Local energies for the Bose–Hubbard model on a square

The bonds ⟨ij⟩ are 1–2, 1–4, 2–3, 3–4. N bosons have H = −Σ t(bᵢ†bⱼ + bⱼ†bᵢ) + Σ U nᵢ(nᵢ − 1)/2. Enclose the lowest eigenvalue E₀ for
  (a) N = 5; t = 1; U = 6
  (b) N = 5; t = 1; U = 12

Bounds are rounded outwards (lower ones down, upper ones up). Percentages come from the rounded numbers as printed.

(a) Use the symmetric wavefunction ψ of the N positions, labelled by the sites' occupations. A hop from a site with n bosons then carries a factor n. No off-diagonal element is positive, so by Perron–Frobenius some ground state is nonnegative and has every symmetry. Up to the site permutations (1 2 3 4) and (1 3), the amplitudes (with their weights) are ψ₁ on 5000 (4), ψ₂ on 4100 (40), ψ₃ on 4010 (20), ψ₄ on 3200 (80), ψ₅ on 3110 (160), ψ₆ on 3101 (80), ψ₇ on 3020 (40), ψ₈ on 2210 (240), ψ₉ on 2120 (120), ψ₁₀ on 2111 (240). The weight w counts the configurations that share an amplitude, times N!/Π nᵢ!. H is symmetric for the squared norm Σ wψ², and ⟨H⟩ = Σ wψ(Hψ)/Σ wψ². On the amplitudes, H acts as
  (Hψ)₁ = 60ψ₁ − 10ψ₂
  (Hψ)₂ = −ψ₁ + 36ψ₂ − ψ₃ − 4ψ₄ − 4ψ₆
  (Hψ)₃ = −2ψ₂ + 36ψ₃ − 8ψ₅
  (Hψ)₄ = −2ψ₂ + 21ψ₄ − 2ψ₅ − 3ψ₈
  (Hψ)₅ = −ψ₃ − ψ₄ + 18ψ₅ − ψ₆ − ψ₇ − 3ψ₈ − 3ψ₁₀
  (Hψ)₆ = −2ψ₂ − 2ψ₅ + 18ψ₆ − 6ψ₈
  (Hψ)₇ = −4ψ₅ + 24ψ₇ − 6ψ₉
  (Hψ)₈ = −ψ₄ − 2ψ₅ − 2ψ₆ + 11ψ₈ − 2ψ₉ − 2ψ₁₀
  (Hψ)₉ = −2ψ₇ − 4ψ₈ + 12ψ₉ − 4ψ₁₀
  (Hψ)₁₀ = −2ψ₅ − 2ψ₈ − 2ψ₉ + 2ψ₁₀
The row sums are 50, 26, 26, 14, 8, 8, 14, 2, 2, −4, so E₀ ≥ −4 (Gershgorin).

For any positive ψ, the lowest level is a weighted average of the entry-by-entry ratios Hψ/ψ, as the overlap of ψ with that nonnegative ground state shows. So the least ratio is a lower bound (Barta), while ⟨H⟩ is an upper bound. ψ = (1, 1, 1, 1, 2, 1, 2, 2, 3, 5) gives Hψ = (50, 26, 18, 9, 10, 0, 22, −1, 4, −4), with ratios of about 50, 26, 18, 9, 5, 0, 11, −0.5, 1.33, −0.8. The least gives E₀ ≥ −4/5 = −0.8, and ⟨H⟩ = (200 + 1040 + 360 + 720 + 3200 + 1760 − 480 + 1440 − 4800)/(4 + 40 + 20 + 80 + 640 + 80 + 160 + 960 + 1080 + 6000) = 430/1133 ≤ 0.3796.

ψ = (1, 1, 2, 2, 5, 3, 4, 7, 10, 19) gives Hψ = (50, 13, 30, 9, 1, 0, 16, 1, 8, −6), with ratios of about 50, 13, 15, 4.5, 0.2, 0, 4, 0.14, 0.8, −0.32. The least gives E₀ ≥ −6/19 ≥ −0.3158, and ⟨H⟩ = (200 + 520 + 1200 + 1440 + 800 + 2560 + 1680 + 9600 − 27360)/(4 + 40 + 80 + 320 + 4000 + 720 + 640 + 11760 + 12000 + 86640) ≤ −0.0805.

Hence −0.3158 ≤ E₀ ≤ −0.0805, a gap of 3.9% of the trial energy's depth below the best unsymmetrized configuration (at 6). Numerically (uncertified) E₀ ≈ −0.1117, so the lower bound has 87% of the slack.

(b) Now
  (Hψ)₁ = 120ψ₁ − 10ψ₂
  (Hψ)₂ = −ψ₁ + 72ψ₂ − ψ₃ − 4ψ₄ − 4ψ₆
  (Hψ)₃ = −2ψ₂ + 72ψ₃ − 8ψ₅
  (Hψ)₄ = −2ψ₂ + 45ψ₄ − 2ψ₅ − 3ψ₈
  (Hψ)₅ = −ψ₃ − ψ₄ + 36ψ₅ − ψ₆ − ψ₇ − 3ψ₈ − 3ψ₁₀
  (Hψ)₆ = −2ψ₂ − 2ψ₅ + 36ψ₆ − 6ψ₈
  (Hψ)₇ = −4ψ₅ + 48ψ₇ − 6ψ₉
  (Hψ)₈ = −ψ₄ − 2ψ₅ − 2ψ₆ + 23ψ₈ − 2ψ₉ − 2ψ₁₀
  (Hψ)₉ = −2ψ₇ − 4ψ₈ + 24ψ₉ − 4ψ₁₀
  (Hψ)₁₀ = −2ψ₅ − 2ψ₈ − 2ψ₉ + 8ψ₁₀
The row sums are 110, 62, 62, 38, 26, 26, 38, 14, 14, 2, so E₀ ≥ 2.

ψ = (1, 1, 1, 1, 1, 1, 1, 2, 2, 6) gives Hψ = (110, 62, 62, 35, 8, 20, 32, 25, 14, 38), with ratios of about 110, 62, 62, 35, 8, 20, 32, 12.5, 7, 6.33. The least gives E₀ ≥ 19/3 ≥ 6.3333, and ⟨H⟩ = (440 + 2480 + 1240 + 2800 + 1280 + 1600 + 1280 + 12000 + 3360 + 54720)/(4 + 40 + 20 + 80 + 160 + 80 + 40 + 960 + 480 + 8640) ≤ 7.7304.

ψ = (1, 1, 1, 1, 3, 2, 2, 4, 6, 20) gives Hψ = (110, 58, 46, 25, 30, 40, 48, 29, 44, 134), with ratios of about 110, 58, 46, 25, 10, 20, 24, 7.25, 7.33, 6.7. The least gives E₀ ≥ 67/10 = 6.7, and ⟨H⟩ = (440 + 2320 + 920 + 2000 + 14400 + 6400 + 3840 + 27840 + 31680 + 643200)/(4 + 40 + 20 + 80 + 1440 + 320 + 160 + 3840 + 4320 + 96000) ≤ 6.9009.

Hence 6.7 ≤ E₀ ≤ 6.9009, a gap of 3.9% of the trial energy's depth below the best unsymmetrized configuration (at 12). Numerically E₀ ≈ 6.8234, so the lower bound has 61% of the slack.